A sum of squares for spinless fermions on a star with six arms

The c are fermion operators, and n = c†c. There are N particles. Enclose the lowest eigenvalue E₀ of
  H = −n₁n₂ − n₁n₃ − n₁n₄ − n₁n₅ − n₁n₆ − n₁n₇ − (3c†₁c₂ + 3c†₁c₃ + 3c†₁c₄ + 3c†₁c₅ + 3c†₁c₆ + 3c†₁c₇ + h.c.); N = 3

Bounds are rounded outwards (lower ones down, upper ones up). Unless stated otherwise, percentages come from the rounded numbers as printed.

The aim is to write the energy as a constant plus squares A†A, whose means cannot be negative. H is unchanged by complex conjugation and the site permutations (2 3 4 5 6 7) and (2 3). Average the ground state over the group that these generate, and write ≃ between operators that then have equal means. Then H ≃ −36c†₁c₂ − 6n₁n₂. Take
  A₁ = 5c₁ − 2c₂ − 3c₃ − 2c₄ − 2c₅ − c₆ − 2c₇ + n₁c₃ − 2n₃c₁
    A₁†A₁ = 25n₁ + 4n₂ + 9n₃ + 4n₄ + 4n₅ + n₆ + 4n₇ − 21n₁n₃ − (10c†₁c₂ + 15c†₁c₃ + 10c†₁c₄ + 10c†₁c₅ + 5c†₁c₆ + 10c†₁c₇ − 6c†₂c₃ − 4c†₂c₄ − 4c†₂c₅ − 2c†₂c₆ − 4c†₂c₇ − 6c†₃c₄ − 6c†₃c₅ − 3c†₃c₆ − 6c†₃c₇ − 4c†₄c₅ − 2c†₄c₆ − 4c†₄c₇ − 2c†₅c₆ − 4c†₅c₇ − 2c†₆c₇ + 2n₁c†₂c₃ + 2n₁c†₃c₄ + 2n₁c†₃c₅ + n₁c†₃c₆ + 2n₁c†₃c₇ − 4n₃c†₁c₂ − 4n₃c†₁c₄ − 4n₃c†₁c₅ − 2n₃c†₁c₆ − 4n₃c†₁c₇ + h.c.) ≃ 25n₁ + 26n₂ − 120c†₁c₂ + 118c†₂c₃ − 21n₁n₂ − 18n₁c†₂c₃ + 36n₂c†₁c₃
  A₂ = 4c†₁ + 2c†₂ + 2c†₃ + 3c†₄ + 2c†₅ + 2c†₆ + c†₇ − n₁c†₄ + 2n₂c†₁
    A₂†A₂ = 42 − 21n₁ + 16n₂ − 4n₃ − 9n₄ − 4n₅ − 4n₆ − n₇ − 20n₁n₂ + 5n₁n₄ − (12c†₁c₂ + 8c†₁c₃ + 8c†₁c₄ + 8c†₁c₅ + 8c†₁c₆ + 4c†₁c₇ + 4c†₂c₃ + 6c†₂c₄ + 4c†₂c₅ + 4c†₂c₆ + 2c†₂c₇ + 6c†₃c₄ + 4c†₃c₅ + 4c†₃c₆ + 2c†₃c₇ + 6c†₄c₅ + 6c†₄c₆ + 3c†₄c₇ + 4c†₅c₆ + 2c†₅c₇ + 2c†₆c₇ − 2n₁c†₂c₄ − 2n₁c†₃c₄ − 2n₁c†₄c₅ − 2n₁c†₄c₆ − n₁c†₄c₇ + 4n₂c†₁c₃ + 4n₂c†₁c₄ + 4n₂c†₁c₅ + 4n₂c†₁c₆ + 2n₂c†₁c₇ + h.c.) ≃ 42 − 21n₁ − 6n₂ − 96c†₁c₂ − 118c†₂c₃ − 15n₁n₂ + 18n₁c†₂c₃ − 36n₂c†₁c₃
  (Σn − 3) ≃ −3 + n₁ + 6n₂, whose mean is 0
Let W = 3A₁†A₁ + 3A₂†A₂ − 10(Σn − 3), and compare it with the energy term by term:
operator | coefficient in W | in 18H
c†₁c₂ | 3·(−120) + 3·(−96) = −648 | −648
n₁n₂ | 3·(−21) + 3·(−15) = −108 | −108
n₁ | 3·25 + 3·(−21) − 10 = 2 | 0
n₂ | 3·26 + 3·(−6) − 10·6 = 0 | 0
c†₂c₃ | 3·118 + 3·(−118) = 0 | 0
n₂c†₁c₃ | 3·36 + 3·(−36) = 0 | 0
n₁c†₂c₃ | 3·(−18) + 3·18 = 0 | 0
1 | 3·42 − 10·(−3) = 156 | 0
So 18H ≃ W − 156 − 2n₁. As ⟨W⟩ ≥ 0 and products of n's have means in [0, 1] and the other terms in [−½, ½], E₀ ≥ (−156 − 2)/18 = −79/9 ≥ −8.7778.

For an upper bound, fill the orthogonal orbitals (2, 0, 0, 1, 2, 1, 0), (0, −3, 4, −3, 2, −1, 1) and (1, 1, 1, 0, −1, 0, 1). Then γᵢⱼ = ⟨c†ᵢcⱼ⟩ is the sum of vᵢvⱼ/|v|² over the orbitals v, so γ₁₁ = γ₃₃ = 3/5, γ₂₂ = 17/40, γ₄₄ = 13/40, γ₅₅ = 7/10, γ₆₆ = 1/8, γ₇₇ = 9/40, γ₁₂ = γ₁₃ = γ₁₄ = γ₁₅ = γ₁₆ = γ₁₇ = 1/5. By Wick's theorem, ⟨nᵢnⱼ⟩ = γᵢᵢγⱼⱼ − γᵢⱼ², so ⟨n₁n₂⟩ = 43/200, ⟨n₁n₃⟩ = 8/25, ⟨n₁n₄⟩ = 31/200, ⟨n₁n₅⟩ = 19/50, ⟨n₁n₆⟩ = 7/200, ⟨n₁n₇⟩ = 19/200. This gives −36·(1/5) = −36/5 from the hopping and −43/200 − 8/25 − 31/200 − 19/50 − 7/200 − 19/200 = −6/5 from the interaction. So ⟨H⟩ = −42/5 = −8.4.

Hence −8.7778 ≤ E₀ ≤ −8.4, a gap of 5.2% of the energy that the trial state gains by hopping (7.2). Numerically (uncertified) E₀ ≈ −8.4162, so the lower bound has 96% of the slack. Of the unrounded lower bound's slack in the ground state, in shares rounded to add up, the squares in turn hold 33%, 54%, and the leftover terms 13%.